# Onsager's bound, improved by the squares of the random-phase approximation: 8 electrons in 6 orbitals of hydrogen thioperoxide

Hydrogen thioperoxide (H₂OS, SMILES OS). Bond lengths in Å: O–S 1.66; O–H3 0.96. We keep 8 electrons in 6 localized RHF/6-31G orbitals, and freeze the other 18. Filled in the mean field: 1 = sp(O), 2 = σ(O–S), 3 = σ(O–H3), 4 = p(O). Empty: 5 = σ*(O–H3), 6 = σ*(O–S).

H = Σ h_pq E_pq + ½ Σ (pq|rs) (E_pq E_rs − δ_qr E_ps), where E_pq = a†_p↑ a_q↑ + a†_p↓ a_q↓. It is defined by these rounded integrals, in millihartree, with h_pq = h_qp and (pq|rs) = (qp|rs) = (rs|pq). Any others are zero.
h11 = −5276, h22 = −4864, h33 = −5293, h44 = −5036, h55 = −3698, h66 = −3441, h12 = −303, h13 = −319, h14 = 6, h15 = 41, h16 = 30, h23 = −299, h24 = 5, h25 = 104, h26 = −1131, h34 = 2, h35 = −947, h36 = −7, h45 = −8, h46 = 39, h56 = 121
(11|11) = 902, (11|22) = 571, (11|33) = 583, (11|44) = 718, (11|55) = 522, (11|66) = 476, (22|22) = 698, (22|33) = 540, (22|44) = 599, (22|55) = 463, (22|66) = 558, (33|33) = 848, (33|44) = 650, (33|55) = 709, (33|66) = 442, (44|44) = 765, (44|55) = 549, (44|66) = 486, (55|55) = 675, (55|66) = 386, (66|66) = 509
(12|12) = 42, (13|13) = 28, (14|14) = 99, (15|15) = 39, (16|16) = 38, (23|23) = 36, (24|24) = 45, (25|25) = 21, (26|26) = 155, (34|34) = 62, (35|35) = 180, (36|36) = 23, (45|45) = 24, (46|46) = 20, (56|56) = 15
(11|12) = 19, (11|13) = 20, (11|14) = −1, (11|15) = −40, (11|16) = −24, (11|23) = −17, (11|25) = −52, (11|26) = 193, (11|34) = 1, (11|35) = 166, (11|36) = −29, (11|45) = 2, (11|46) = −7, (11|56) = −54, (22|12) = 50, (22|13) = −4, (22|15) = −29, (22|16) = 39, (22|23) = 49, (22|24) = −1, (22|25) = −11, (22|26) = 121, (22|35) = 126, (22|36) = 29, (22|45) = 1, (22|46) = −4, (22|56) = −16, (33|12) = −15, (33|13) = 29, (33|15) = 49, (33|16) = −31, (33|23) = 25, (33|25) = 19, (33|26) = 167, (33|35) = 97, (33|36) = 2, (33|45) = 1, (33|46) = −6, (33|56) = −13, (44|12) = 29, (44|13) = 33, (44|14) = −3, (44|15) = −4, (44|16) = −1, (44|23) = 27, (44|24) = −2, (44|25) = −16, (44|26) = 187, (44|34) = −1, (44|35) = 167, (44|36) = 3, (44|45) = 1, (44|46) = −8, (44|56) = −26, (55|12) = −3, (55|13) = 11, (55|15) = 42, (55|16) = −20, (55|23) = 5, (55|25) = 16, (55|26) = 134, (55|35) = 16, (55|36) = −5, (55|46) = −5, (55|56) = −15, (66|12) = 25, (66|13) = 2, (66|14) = −1, (66|15) = −18, (66|16) = 28, (66|23) = 27, (66|24) = −3, (66|25) = −11, (66|26) = 54, (66|34) = −1, (66|35) = 100, (66|36) = 19, (66|45) = 1, (66|46) = −3, (66|56) = −16
(12|13) = −20, (12|15) = −28, (12|16) = 35, (12|23) = 6, (12|25) = −8, (12|26) = 20, (12|35) = 4, (12|36) = 8, (12|46) = −1, (12|56) = −2, (13|14) = 1, (13|15) = 22, (13|16) = −21, (13|23) = −10, (13|24) = 1, (13|25) = −4, (13|26) = 9, (13|35) = 25, (13|36) = −12, (13|56) = −6, (14|15) = 1, (14|16) = −1, (14|24) = 33, (14|26) = −1, (14|34) = 45, (14|45) = 17, (14|46) = 13, (15|16) = −23, (15|23) = −5, (15|25) = 9, (15|26) = −6, (15|35) = −16, (15|36) = −7, (15|56) = 1, (16|23) = 11, (16|24) = −1, (16|25) = −2, (16|26) = −5, (16|35) = −5, (16|36) = 12, (16|56) = 2, (23|25) = 17, (23|26) = 14, (23|35) = 19, (23|36) = 26, (23|56) = 15, (24|34) = 25, (24|45) = 7, (24|46) = 25, (25|26) = −6, (25|35) = −19, (25|36) = 14, (25|56) = 15, (26|35) = 72, (26|36) = 1, (26|45) = 1, (26|46) = −4, (26|56) = −11, (34|36) = −1, (34|45) = 31, (34|46) = 10, (35|36) = 4, (35|45) = 1, (35|46) = −2, (35|56) = −13, (36|56) = 14, (45|46) = 4

Proved bounds are rounded outwards, the gaps between them come from the printed numbers, and a number after “at most” is rounded up. Means, estimates and other approximate numbers below are rounded one at a time, so a list of them can miss its exact total in the last digit, and one that shows as zero may just be small. The bounds and gains that are used to compare choices come from unrounded coefficients, so a proof with rounded ones can differ from them. Choices that are combined are tuned again together, so their gains do not simply add.

The aim is to bound the lowest energy E of 8 electrons from below, by writing H as nonnegative operators plus a one-electron operator. Write E12 for E_pq with p = 1 and q = 2, n1 = E11, T12 = E12 + E21 and |A|² = A†A.

## The repulsion as a sum of squares

Measure the densities from their mean-field values: δn1 = n1 − 2, δn2 = n2 − 2, δn3 = n3 − 2, δn4 = n4 − 2, δn5 = n5 and δn6 = n6. Let X_pq be δn_p for p = q and T_pq for p < q, and W = ½ Σ (pq|rs) X_pq X_rs, summed over p ≤ q and r ≤ s. Then H − W = Σ h_pq E_pq + J − S. Here J is the mean field's Hartree potential less its Hartree energy, and S = ½ Σ (pr|rq) E_pq is the self-interaction:
J = −21070 + 5548 n1 + 4816 n2 + 5242 n3 + 5464 n4 + 4486 n5 + 3924 n6 + 166 T12 + 156 T13 − 8 T14 − 48 T15 − 34 T16 + 168 T23 − 6 T24 − 120 T25 + 1336 T26 + 1112 T35 + 10 T36 + 10 T45 − 50 T46 − 218 T56
S = 574 n1 + 498.5 n2 + 588.5 n3 + 507.5 n4 + 477 n5 + 380 n6 + 48 T12 + 48 T13 − 2 T14 + 19 T15 + 13 T16 + 30.5 T23 − 3.5 T24 − 4 T25 + 138 T26 + 0.5 T34 + 98.5 T35 + 5.5 T36 + T45 − 6.5 T46 − 26 T56

Completing the square in each X in turn (a Cholesky factorization) writes W as a sum of squares of Hermitian operators, whose weights are all positive: δn1 451, δn2 168, δn3 192, δn4 49, δn5 39, δn6 31, T12 13, T13 5.8, T14 49, T15 2.0, T16 1.4, T23 4.7, T24 17, T25 1.7, T26 18, T34 19, T35 15, T36 0.66, T45 3.6, T46 2.2, T56 0.80. Dropping W, as Onsager did, leaves
H ≥ −21070 − 302 n1 − 546.5 n2 − 639.5 n3 − 79.5 n4 + 311 n5 + 103 n6 − 185 T12 − 211 T13 − 26 T15 − 17 T16 − 161.5 T23 + 2.5 T24 − 12 T25 + 67 T26 + 1.5 T34 + 66.5 T35 − 2.5 T36 + T45 − 4.5 T46 − 71 T56
A one-electron operator is least when the lowest eigenvectors of its matrix are filled with two electrons each. Its eigenvalues, rounded down, are −895.3, −434.2, −177.7, −79.6, 92.6 and 340.4, so E ≥ −21070 − 2·895.3 − 2·434.2 − 2·177.7 − 2·79.6 = −24243.6. Here and below, weights and slacks are shown rounded, but the weights' signs and the bounds on the eigenvalues were checked in exact arithmetic.

## A trial state

H is small enough to diagonalize numerically, so we use the ground state and its energy to choose a short trial state, allowing up to seven configurations and 26 determinants in all. For an upper bound, mix these configurations, where |↑2↓220⟩ means a†_1↑ a†_2↑ a†_2↓ a†_3↓ a†_4↑ a†_4↓ a†_5↑ a†_5↓ acting on the vacuum, and so on:
φ1 = |222200⟩
φ2 = |202202⟩
φ3 = |220220⟩
φ4 = |2↑↑2↓↓⟩ − 2|2↑↓2↑↓⟩ + |2↑↓2↓↑⟩ + |2↓↑2↑↓⟩ − 2|2↓↑2↓↑⟩ + |2↓↓2↑↑⟩
φ5 = |↑2↓220⟩ − |↓2↑220⟩
φ6 = |↑↓2202⟩ − |↓↑2202⟩
φ7 = |022202⟩
The determinant |222200⟩ has the energy −2·5276 − 2·4864 − 2·5293 − 2·5036 + 902 + 698 + 848 + 765 + 4·571 + 4·583 + 4·718 + 4·540 + 4·599 + 4·650 − 2·42 − 2·28 − 2·99 − 2·36 − 2·45 − 2·62 = −23705. By the Slater–Condon rules, the lower triangle of ⟨φi|H + 23705|φj⟩ is
φ1: 0
φ2: 155, 1517
φ3: 180, 0, 2145
φ4: 432, 342, 342, 23364
φ5: 32, 0, −508, 24, 3830
φ6: 10, −448, 0, −6, 0, 2818
φ7: 38, 42, 0, 0, 0, −386, 1675
Take ψ = 200 φ1 − 20 φ2 − 17 φ3 − 3 φ4 − 4 φ5 − 5 φ6 − 5 φ7. Then ⟨ψ|H + 23705|ψ⟩ = −1612282 and ⟨ψ|ψ⟩ = 40904, so E ≤ −23705 − 1612282/40904 ≤ −23744.4.

## Where the slack is

Dropping W treats every X as if it could stay at zero. But in |222200⟩ a transition density T_ia, from an orbital i to an emptier orbital a, has ⟨T_ia²⟩ = n_i − n_a, so the loss should be near ½ Σ (n_i − n_a)(ia|ia) = 39 + 38 + 21 + 155 + 180 + 23 + 24 + 20 = 500. The bounds are in fact about 499.2 apart, of which ⟨W⟩ in ψ is 430.9, and 68.3 is the one-electron operator's mean in ψ above its minimum.

## Squares that nearly vanish on the ground state

The de-excitation E_ia gives zero on the mean-field state, so a square built around it wastes little. With a little T_ia added, w E_ia + c T_ia = (w + c) E_ia + c E_ai has the form of an annihilation operator of the random-phase approximation. For any C = Σ c_pq X_pq and w > 0,
|w E_ia + C|²/w = w E_ai E_ia + ½ (T_ia C + C T_ia) + C²/w + ½ [E_ai − E_ia, C].
The two middle terms come out of W. The commutator is a one-electron operator, by [E_pq, E_rs] = δ_qr E_ps − δ_ps E_rq. The first term has to be paid for by the gap between the two orbitals' levels, which are the coefficients of n_i and n_a in the bound on H above. The operator E_ai E_ia is at most 2, and vanishes if a is empty or i is full, so for any split w = u + v with u, v ≥ 0,
2u (2 − n_i) + 2v n_a − w E_ai E_ia ≥ 0.
Subtracting this from H raises level i by 2u and lowers level a by 2v. For an estimate take C = c T_ia alone. It uses up the term ½ K T_ia² of W, where K = (ia|ia), when c + c²/w = K/2, and its commutator c (n_a − n_i) then gains c for each electron that i has more than a. The levels meet when 2w + 2c reaches their gap Δ, which gives c = KΔ/(2K + 2Δ).

| excitation i → a | K | Δ | c | w | estimated gain |
| --- | --- | --- | --- | --- | --- |
| 1 → 5 | 39 | 613 | 18.3 | 288 | 37 |
| 1 → 6 | 38 | 405 | 17.4 | 185 | 35 |
| 2 → 5 | 21 | 857.5 | 10 | 419 | 20 |
| 2 → 6 | 155 | 649.5 | 62.6 | 262 | 125 |
| 3 → 5 | 180 | 950.5 | 75.7 | 400 | 151 |
| 3 → 6 | 23 | 742.5 | 11 | 360 | 22 |
| 4 → 5 | 24 | 390.5 | 11.3 | 184 | 23 |
| 4 → 6 | 20 | 182.5 | 9 | 82 | 18 |

Excitations that share an orbital have to share its distance from the Fermi level, so begin with the best set that share none, leaving out any that gains under a tenth as much as the largest. That is 2 → 6 and 3 → 5, for an estimated gain of 276. Once T_ia² is used up, W can stay positive only if its other terms with T_ia go too. So each further X_pq enters C with about (ia|pq)/(1 + 2c/w), less whatever any other squares already take of that coupling. Since all the levels have to fit around one Fermi level, we take w and its split into u and v from a numerical optimization of every coefficient, and then tune them to suit this rule for C.

For 2 → 6 take u = 110 and v = 0:
440 − 220 n2 − 110 E62E26 ≥ 0
|110 E26 + C26|²/110 ≥ 0, with C26 = 50.6 T26 + 88.6 δn1 + 53.7 δn2 + 80.7 δn3 + 85.4 δn4 + 70 δn5 + 20.3 δn6 + 10.3 T12 + 2.7 T13 − 0.5 T14 − 1.8 T15 − 2.2 T16 + 5.8 T23 − 1.6 T25 + 14.6 T35 + 0.2 T36 + 0.4 T45 − 2 T46 − 4.8 T56
½ [E62 − E26, C26] = −50.6 n2 + 50.6 n6 + 1.1 T12 + 5.15 T16 − 0.1 T23 + T24 + 2.4 T25 + 16.7 T26 + 2.9 T36 − 0.8 T56

For 3 → 5 take u = 200 and v = 0:
800 − 400 n3 − 200 E53E35 ≥ 0
|200 E35 + C35|²/200 ≥ 0, with C35 = 66.1 T35 + 85.8 δn1 + 67.3 δn2 + 45.5 δn3 + 86.9 δn4 − 1.5 δn5 + 56.9 δn6 + 0.8 T12 + 14.6 T13 + 0.1 T14 − 9.3 T15 − 2.7 T16 + 10.5 T23 − 11.2 T25 + 26.5 T26 + 2.4 T36 + 0.5 T45 − 0.9 T46 − 7.1 T56
½ [E53 − E35, C35] = −66.1 n3 + 66.1 n5 + 4.65 T13 + 7.3 T15 + 5.6 T23 + 5.25 T25 − 0.25 T34 + 23.5 T35 + 3.55 T36 + 1.2 T56

Subtract all these nonnegative operators from H. An exact Cholesky factorization confirms that what remains of W is still a sum of squares. Its terms in the T_ia² are roughly
19 T15² + 19 T16² + 9.8 T25² + 0.11 T26² + 0.12 T35² + 11 T36² + 12 T45² + 10 T46²
Dropping it leaves
H ≥ −22310 − 302 n1 − 275.9 n2 − 173.4 n3 − 79.5 n4 + 244.9 n5 + 52.4 n6 − 186.1 T12 − 215.65 T13 − 33.3 T15 − 22.15 T16 − 167 T23 + 1.5 T24 − 19.65 T25 + 50.3 T26 + 1.75 T34 + 43 T35 − 8.95 T36 + T45 − 4.5 T46 − 71.4 T56
Its eigenvalues, rounded down, are −635.9, −124.9, −79.6, −22.1, 48.2 and 280.4, so E ≥ −22310 − 2·635.9 − 2·124.9 − 2·79.6 − 2·22.1 = −24035.

The lower bound is at most 290.6 below the upper bound. Evaluating each nonnegative part in ψ shows where that slack lies.

| part | slack |
| --- | --- |
| the bound on E62E26 | 2.4 |
| the square for 2 → 6 | 22.5 |
| the bound on E53E35 | 3.2 |
| the square for 3 → 5 | 21.6 |
| what remains of W | 164.8 |
| the one-electron part | 76.0 |
| rounding of the total and of the rows above | 0.1 |

## What to add next

- A square for another excitation takes its exchange integral out of W, but competes for the same gaps.
- The bound on E_ai E_ia is loose when both electrons have moved from i to a. Squares of pair operators can put that slack to use. A plain square leaves a loss of K − 2c = K²/(K + Δ), which is roughly twice the pair's true correlation energy, so they should win back about half of that.
- Any sum q of the δn is an integer, so q(q + 1) ≥ 0 and q(q − 1) ≥ 0. Subtracting a multiple of the first spends some of W to lower those orbitals' levels, and of the second to raise them, which can leave more room for u and v.
- A leftover term in T_ia lets the one-electron part mix i and a without paying any repulsion. Centring the squares on another density adds that density's potential, which can cancel the term.

With every coefficient optimized numerically, the inequalities used so far would give about −24030.8. The table has a selection of candidates. Of the other excitations, we try only the five with the largest estimated gains. The last column is how much each candidate would add to that, optimized in the same way (computed, not proved).

| candidate | evidence | gain |
| --- | --- | --- |
| a square for 1 → 5 | what remains of W's T15² term is 38 in ψ, and level 5 is now 547 above level 1 | 39.5 |
| a square for 1 → 6 | what remains of W's T16² term is 36 in ψ, and level 6 is now 354 above level 1 | 41.0 |
| a square for 2 → 5 | what remains of W's T25² term is 19 in ψ, and level 5 is now 521 above level 2 | 11.5 |
| a square for 3 → 6 | what remains of W's T36² term is 22 in ψ, and level 6 is now 226 above level 3 | 18.5 |
| a square for 4 → 5 | what remains of W's T45² term is 24 in ψ, and level 5 is now 324 above level 4 | 23.3 |
| pair squares for 2 → 6 | ½ K²/(K + Δ) ≈ 14.9 | 15.7 |
| pair squares for 3 → 5 | ½ K²/(K + Δ) ≈ 14.3 | 17.0 |
| an upward shift of levels 2 and 6 | now at −276 and 52 | 2.7 |
| a downward shift of level 4 | now at −80 | 0.0 |
| new centres | T26 has the coefficient 50, and level 6 is now 328 above level 2 | 64.4 |

Go through the best candidates in order of gain, keeping each that still adds enough to those already kept, up to three now and two more in a second and last round. What counts as enough is set afresh in each round, from its best gain and the distance to the upper bound. Take new centres, a square for 1 → 6 and a square for 1 → 5, for a bound of about −23908.4.

After that the others would add: a square for 2 → 5, 11.0; a square for 3 → 6, 11.3; a square for 4 → 5, 19.4; pair squares for 2 → 6, 12.1; pair squares for 3 → 5, 14.5; an upward shift of levels 2 and 6, 2.9; a downward shift of level 4, 0.0.

Take a square for 4 → 5 as well, for a bound of about −23889.0.

## The improved proof

Start again from Onsager's form of H, with new weights and with operators D in place of the C. The weights are found as before, and the D follow the same rule as the C. With that rule and the rounding, the proof can fall short of the optimized bound.

For 2 → 6 take u = 178 and v = 0:
712 − 356 n2 − 178 E62E26 ≥ 0
|178 E26 + D26|²/178 ≥ 0, with D26 = 56.4 T26 + 105 δn1 + 65 δn2 + 96 δn3 + 102 δn4 + 82 δn5 + 25 δn6 + 12 T12 + 3 T13 − T14 − 2.1 T15 − 2.3 T16 + 7 T23 − 2 T25 + 20.2 T35 + 0.4 T45 − 2 T46 − 6 T56
½ [E62 − E26, D26] = −56.4 n2 + 56.4 n6 + 1.15 T12 + 6 T16 + T24 + 3 T25 + 20 T26 + 3.5 T36 − T56

For 3 → 5 take u = 201 and v = 8:
804 − 402 n3 + 16 n5 − 209 E53E35 ≥ 0
|209 E35 + D35|²/209 ≥ 0, with D35 = 66.1 T35 + 86 δn1 + 68 δn2 + 47 δn3 + 88 δn4 + 58 δn6 + 15 T13 − 7.8 T15 − 2.6 T16 + 11 T23 − 11 T25 + 23.7 T26 + 2 T36 + 0.5 T45 − T46 − 7 T56
½ [E53 − E35, D35] = −66.1 n3 + 66.1 n5 + 3.9 T13 + 7.5 T15 + 5.5 T23 + 5.5 T25 − 0.25 T34 + 23.5 T35 + 3.5 T36 + T56

For 1 → 6 take u = 44 and v = 0:
176 − 88 n1 − 44 E61E16 ≥ 0
|44 E16 + D16|²/44 ≥ 0, with D16 = 13.3 T16 − 16 δn1 + 24 δn2 − 11 δn3 + 3 δn4 − 6 δn5 + 18 δn6 + 19 T12 − 10 T13 − T14 − 6.7 T15 + 7 T23 − T24 − 0.6 T26 − 0.5 T35 + 7 T36 + T56
½ [E61 − E16, D16] = −13.3 n1 + 13.3 n6 + 0.3 T12 − 3.5 T13 − 0.5 T15 − 17 T16 + 9.5 T26 − 5 T36 − 0.5 T46 − 3.35 T56

For 1 → 5 take u = 0 and v = 52:
104 n5 − 52 E51E15 ≥ 0
|52 E15 + D15|²/52 ≥ 0, with D15 = 14.1 T15 − 23 δn1 − 10 δn2 + 33 δn3 + 4 δn4 + 27 δn5 − 5 δn6 − 14 T12 + 13 T13 + T14 − 8 T16 − T23 + 5 T25 − 0.6 T26 − 1.9 T35 − 3 T36
½ [E51 − E15, D15] = −14.1 n1 + 14.1 n5 − 2.5 T12 + 0.95 T13 − 25 T15 − 7 T25 + 6.5 T35 + 0.5 T45 − 4 T56

For 4 → 5 take u = 53 and v = 0:
212 − 106 n4 − 53 E54E45 ≥ 0
|53 E45 + D45|²/53 ≥ 0, with D45 = 10 T45 + δn1 + 12 T14 + 5 T24 + 0.1 T26 + 22 T34 + 0.1 T35 + 3 T46
½ [E54 − E45, D45] = −10 n4 + 10 n5 + 6 T15 + 2.5 T25 − 0.05 T34 + 11 T35 + 1.5 T56

To recentre, replace each X by X − x in the D and in what remains of W, and each E_ia in its square by E_ia − x_ia/2. These squares stay nonnegative, and the commutators don't change. The x are tuned numerically along with the weights, and x_ia tends to have the opposite sign to the leftover coefficient of T_ia:
−0.06 for δn1, −0.08 for δn2, −0.06 for δn3, −0.02 for δn4, 0.06 for δn5, 0.14 for δn6, 0.08 for T12, 0.08 for T13, 0.04 for T14, 0.04 for T15, 0.04 for T16, 0.02 for T23, −0.04 for T24, 0.14 for T25, −0.06 for T26, −0.04 for T35, −0.02 for T36, 0.16 for T46, 0.14 for T56
The old squares minus the new ones is linear in the X, and joins the one-electron part. It is Σ (pq|rs) x_pq (X_rs − ½ x_rs) + ½ Σ w x_ia (T_ia − ½ x_ia). That comes to
471.1312 − 84.6 n1 − 40.78 n2 − 49.36 n3 − 64.18 n4 − 34.96 n5 − 23.72 n6 − 2.42 T12 − 4.56 T13 + 4.84 T14 + 5.54 T15 + 6 T16 + 2.14 T23 + 3.26 T24 + 8.14 T25 − 37.86 T26 + 2.24 T34 − 32.96 T35 + 5.24 T36 + 0.8 T45 + 3.5 T46 + 7.56 T56

Subtract all these nonnegative operators from H. An exact Cholesky factorization confirms that what remains of W is still a sum of squares. Its terms in the T_ia² are roughly
0.24 T15² + 0.39 T16² + 9.4 T25² + 0.53 T26² + 0.63 T35² + 10 T36² + 0.11 T45² + 9.8 T46²
Dropping it leaves
H ≥ −22502.8688 − 271.2 n1 − 174.88 n2 − 220.76 n3 − 27.68 n4 + 65.84 n5 + 9.58 n6 − 186.37 T12 − 216.91 T13 + 4.84 T14 − 8.46 T15 − 164.86 T23 + 4.76 T24 − 7.86 T25 − 0.36 T26 + 4.04 T34 − 7.46 T35 + 0.74 T36 + 1.3 T45 − 0.5 T46 − 57.59 T56
Its eigenvalues, rounded down, are −607.9, −32.4, −27.6, −27.4, −26.1 and 102, so E ≥ −22502.8688 − 2·607.9 − 2·32.4 − 2·27.6 − 2·27.4 = −23893.4688.

The lower bound is at most 149.1 below the upper bound. Evaluating each nonnegative part in ψ shows where that slack lies.

| part | slack |
| --- | --- |
| the bound on E62E26 | 3.9 |
| the square for 2 → 6 | 15.4 |
| the bound on E53E35 | 3.4 |
| the square for 3 → 5 | 20.6 |
| the bound on E61E16 | 0.2 |
| the square for 1 → 6 | 11.6 |
| the bound on E51E15 | 1.9 |
| the square for 1 → 5 | 11.6 |
| the bound on E54E45 | 0.0 |
| the square for 4 → 5 | 4.2 |
| what remains of W | 68.1 |
| the one-electron part | 8.1 |
| rounding of the total and of the rows above | 0.1 |

## Result

So, rounding outwards, −23893.5 ≤ E ≤ −23744.4 is proved for this Hamiltonian. The window is 149.1 millihartree wide, against the 39.4 by which the upper bound lies below the mean-field determinant. Diagonalizing in floating point gives E ≈ −23749.3, which isn't part of the proof.